Squares of spin sums for a Heisenberg magnet on a graph of six sites and eleven bonds

Site i has spin sᵢ and spin vector Sᵢ (ħ = 1). Enclose the lowest eigenvalue E₀ of
  (a) H = 3S₁·S₂ + 3S₁·S₃ + 3S₁·S₄ + 4S₁·S₅ + 3S₂·S₅ + 3S₂·S₆ + 3S₃·S₅ + 3S₃·S₆ + 3S₄·S₅ + 3S₄·S₆ + 4S₅·S₆, with all spins 5/2
  (b) H = 2S₁·S₂ + 2S₁·S₃ + 2S₁·S₄ + 3S₁·S₅ + S₂·S₅ + 2S₂·S₆ + S₃·S₅ + 2S₃·S₆ + S₄·S₅ + 2S₄·S₆ + 3S₅·S₆, with all spins 3/2

Bounds are rounded outwards (lower ones down, upper ones up). Percentages come from the rounded numbers as printed, and those for product states are rounded up.

(a) Each Sᵢ² is a number, so any diagonal may be added to the matrix of couplings. The diagonal (8, 13/2, 7, 7, 4, 8) makes it positive semidefinite:
  2H + 8S₁² + (13/2)S₂² + 7S₃² + 7S₄² + 4S₅² + 8S₆² = (1/7)(3S₁ + 7S₃ + 3S₅ + 3S₆)² + (1/7)(3S₁ + 7S₄ + 3S₅ + 3S₆)² + (1/70)(10S₁ + 21S₂ + 10S₅ + 10S₆)² + (1/5)S₂² + 4(S₁ − S₆)².
So E₀ ≥ −[8·(35/4) + (13/2)·(35/4) + 7·(35/4) + 7·(35/4) + 4·(35/4) + 8·(35/4)]/2 = −2835/16 = −177.1875. Not every square can vanish:
  (3S₁ + 7S₃ + 3S₅ + 3S₆)² ≥ 68. With A = S₁ + S₅ + S₆ and B = S₃ it equals 21(A + B)² − 12A² + 28B², which is least when A + B, A and B have the spins 3, 11/2 and 5/2.
  (3S₁ + 7S₄ + 3S₅ + 3S₆)² ≥ 68. With A = S₁ + S₅ + S₆ and B = S₄ it equals 21(A + B)² − 12A² + 28B², which is least when the spins are 3, 11/2 and 5/2.
  (10S₁ + 21S₂ + 10S₅ + 10S₆)² ≥ 2235/4. With A = S₁ + S₅ + S₆ and B = S₂ it equals 210(A + B)² − 110A² + 231B², which is least when the spins are 2, 9/2 and 5/2.
  S₂² ≥ 35/4, as its spin is at least 5/2.
  (S₁ − S₆)² ≥ 5. With A = S₁ and B = S₆ it equals −(A + B)² + 2A² + 2B², which is least when the spins are 5, 5/2 and 5/2.
This adds [(1/7)·68 + (1/7)·68 + (1/70)·(2235/4) + (1/5)·(35/4) + 4·5]/2, and E₀ ≥ −4273/28 ≥ −152.6072.

For an upper bound, take coherent spins in a plane, with sites 1 to 6 at 0°, 150°, 150°, 150°, 270°, 0°. Each bond gives its coupling times sᵢsⱼ times a cosine. Leaving out any zeros, ⟨H⟩ = (75/4)·(−√3/2) + (75/4)·(−√3/2) + (75/4)·(−√3/2) + (75/4)·(−1/2) + (75/4)·(−√3/2) + (75/4)·(−1/2) + (75/4)·(−√3/2) + (75/4)·(−1/2) + (75/4)·(−√3/2) = −225/8 − 225√3/4 ≤ −125.5528. For classical vectors of lengths sᵢ the same identity gives H ≥ −2025/16, so no product state is more than 0.9% deeper.

To do better, take the state with
  S₂ + S₃ + S₄ (spin 15/2) and S₁ + S₅ + S₆ (spin 15/2) coupled to spin 0, with scalar product −255/4
In a group of sites at its largest spin p, Sᵢ acts as sᵢ/p times the group's spin, and an inner bond gives sᵢsⱼ. This gives ⟨H⟩ = 3·(−85/12) + 3·(−85/12) + 3·(−85/12) + 4·(25/4) + 3·(−85/12) + 3·(−85/12) + 3·(−85/12) + 3·(−85/12) + 3·(−85/12) + 3·(−85/12) + 4·(25/4) = −565/4 = −141.25.

Hence −152.6072 ≤ E₀ ≤ −141.25, a gap of 8.0% of the trial energy's depth below the spectrum's mean (at 0).

(b) The diagonal (9, 3, 3, 3, 3, 9) makes the couplings positive semidefinite:
  2H + 9S₁² + 3S₂² + 3S₃² + 3S₄² + 3S₅² + 9S₆² = (1/3)(2S₁ + 3S₂ + S₅ + 2S₆)² + (1/3)(2S₁ + 3S₃ + S₅ + 2S₆)² + (1/3)(2S₁ + 3S₄ + S₅ + 2S₆)² + (1/2)(S₁ + 2S₅ + S₆)² + (9/2)(S₁ − S₆)².
So E₀ ≥ −[9·(15/4) + 3·(15/4) + 3·(15/4) + 3·(15/4) + 3·(15/4) + 9·(15/4)]/2 = −225/4 = −56.25. Also
  (S₁ + 2S₅ + S₆)² ≥ 3. With A = S₁ + S₆ and B = S₅ it equals 2(A + B)² − A² + 2B², which is least when the spins are 1/2, 2 and 3/2.
  (S₁ − S₆)² ≥ 3. With A = S₁ and B = S₆ it equals −(A + B)² + 2A² + 2B², which is least when the spins are 3, 3/2 and 3/2.
This adds [(1/2)·3 + (9/2)·3]/2, and E₀ ≥ −195/4 = −48.75.

For an upper bound, take coherent spins in a plane, with sites 1 to 6 at 0°, 180°, 180°, 180°, 180°, 0°. Then ⟨H⟩ = (9/2)·(−1) + (9/2)·(−1) + (9/2)·(−1) + (27/4)·(−1) + 9/4 + (9/2)·(−1) + 9/4 + (9/2)·(−1) + 9/4 + (9/2)·(−1) + (27/4)·(−1) = −135/4 = −33.75. For classical vectors the same identity gives H ≥ −135/4, so this is a classical ground state.

To do better, take the state with
  S₂ + S₃ + S₄ + S₅ (spin 6) and S₁ + S₆ (spin 3) coupled to spin 3 up, with scalar product −21 and ⟨S₁ᶻ⟩ = ⟨S₆ᶻ⟩ = −9/8, ⟨S₂ᶻ⟩ = ⟨S₃ᶻ⟩ = ⟨S₄ᶻ⟩ = ⟨S₅ᶻ⟩ = 21/16
The moments follow from a rule: if spins p and q are coupled to total spin S with Sᶻ = S, the first has the mean z component [S(S+1) + p(p+1) − q(q+1)]/(2S + 2). This gives ⟨H⟩ = 2·(−21/8) + 2·(−21/8) + 2·(−21/8) + 3·(−21/8) + 9/4 + 2·(−21/8) + 9/4 + 2·(−21/8) + 9/4 + 2·(−21/8) + 3·(−21/8) = −81/2 = −40.5.

Hence −48.75 ≤ E₀ ≤ −40.5, a gap of 20% of the trial energy's depth below the spectrum's mean (at 0). Numerically (uncertified) E₀ ≈ −40.7248, so the lower bound has 97% of the slack.